Certified correlations of a spin-½ Heisenberg strip with four sites, one hexagon, one octagon and one pendant spin per cell

Each cell n ∈ ℤ has spins aₙ, bₙ, cₙ and dₙ of length ½ (ħ = 1), and

H = Σₙ [aₙ·bₙ + aₙ·aₙ₊₁ + bₙ·cₙ + 0.5 (cₙ·dₙ + cₙ·cₙ₊₁)].

Bound the mean of O = dₙ·aₙ₊₁, averaged over n, in every ground state, and then other correlations.

Bounds, including those on probabilities, are rounded outwards (lower ones down, upper ones up). Widths and probabilities come from the printed bounds.

The spectrum of O runs from −0.75 to 0.25. A matrix-product state of bond dimension χ = 48 has energy at most U = −1.5247 per cell. A ground state of H is a trial state for H + tΣₙO, so if that operator's energy is at least L(t), then t⟨O⟩ ≥ L(t) − U.

For t = 0.5, that operator is the sum of the translates of

K = 0.2 a₁·b₁ + 0.8 a₂·b₂ + 0.5 a₁·a₂ + 0.5 a₂·a₃ + 0.32 b₁·c₁ + 0.68 b₂·c₂ + 0.26 c₁·d₁ + 0.24 c₂·d₂ + 0.5 c₁·c₂ + 0.44 d₁·a₂ + 0.06 d₂·a₃.

The lowest sectors of K begin at −1.592 for total spin ½, −1.5952 for 3/2 and −1.288 for 5/2. So ⟨O⟩ ≥ (−1.596 + 1.5247)/0.5 ≥ −0.143.

Averaged over translations, any state's density matrix on the consecutive sites a₁, b₁, c₁, d₁, a₂, b₂, c₂, d₂, a₃, b₃, c₃ (written a₁…c₃) has equal marginals on its first and last seven spins. Minimizing the energy over all such matrices, at round values of t picked with hindsight from the optimization below, gives:

t | L(t) | ⟨O⟩
−10 | −3.981 | ≤ 0.246
−5 | −2.744 | ≤ 0.244
−2 | −2.017 | ≤ 0.247
0.2 | −1.5344 | ≥ −0.049
0.5 | −1.532 | ≥ −0.015
1 | −1.751 | ≥ −0.227

With t optimized for each side, and shown rounded, the interval closes as follows. Each row rests on separate certificates, which are not printed. At infinite t, H drops out, which leaves a bound on O alone, such as an end of its spectrum. Widths are fractions of the operator's spectral range.

best cluster tried of each length, by L(0) | L(0) | best t (lower, upper) | ⟨O⟩ | width | time
a₁…c₂ | −1.771 | 0.894, −∞ | −0.382 to 0.25 | 63% | 0.1 s
a₁…d₂ | −1.771 | 0.853, −∞ | −0.356 to 0.25 | 61% | 0.1 s
a₁…a₃ | −1.609 | 0.4313, −29 | −0.117 to 0.25 | 37% | 0.3 s
d₁…a₄ | −1.588 | 0.426, −2.9 | −0.097 to 0.243 | 34% | 0.8 s
a₁…c₃ | −1.569 | 0.363, −3.8 | 0.012 to 0.244 | 23% | 3 s

Without any U, a₁…c₃ allows −0.75 to 0.25; with U = −0.99999 (χ = 1), −0.703 to 0.25; with U = −1.366 (χ = 2), −0.318 to 0.25; with U = −1.497 (χ = 4), −0.059 to 0.249; with U = −1.515 (χ = 8), −0.014 to 0.246. Taking the best of all these bounds on each side gives 0.012 ≤ ⟨O⟩ ≤ 0.243.

The same method bounds other means. The last two columns, from the density matrix that gives L(0) and from the trial state, are uncertified.

operator | spectral range | proved on a₁…c₃ | width | at L(0) | trial state
aₙ·bₙ | 1 | −0.576 to −0.232 | 34% | −0.413 | −0.433
aₙ·aₙ₊₁ | 1 | −0.457 to −0.228 | 23% | −0.367 | −0.320
bₙ·cₙ | 1 | −0.617 to −0.280 | 34% | −0.464 | −0.455
cₙ·dₙ | 1 | −0.605 to −0.195 | 41% | −0.422 | −0.427
cₙ·cₙ₊₁ | 1 | −0.368 to −0.068 | 30% | −0.229 | −0.206
dₙ·aₙ₊₁ | 1 | 0.012 to 0.244 | 23% | 0.194 | 0.166
aₙ·cₙ | 1 | 0.107 to 0.247 | 14% | 0.202 | 0.204
bₙ·dₙ | 1 | 0.099 to 0.25 | 15% | 0.223 | 0.218
cₙ·aₙ₊₁ | 1 | −0.300 to −0.040 | 26% | −0.175 | −0.153

These averages over n have consequences. The spins bₙ and cₙ are entangled for at least some n, as −0.28 < −0.25, the limit for separable states, and form a singlet with mean probability 53.0 to 86.7%.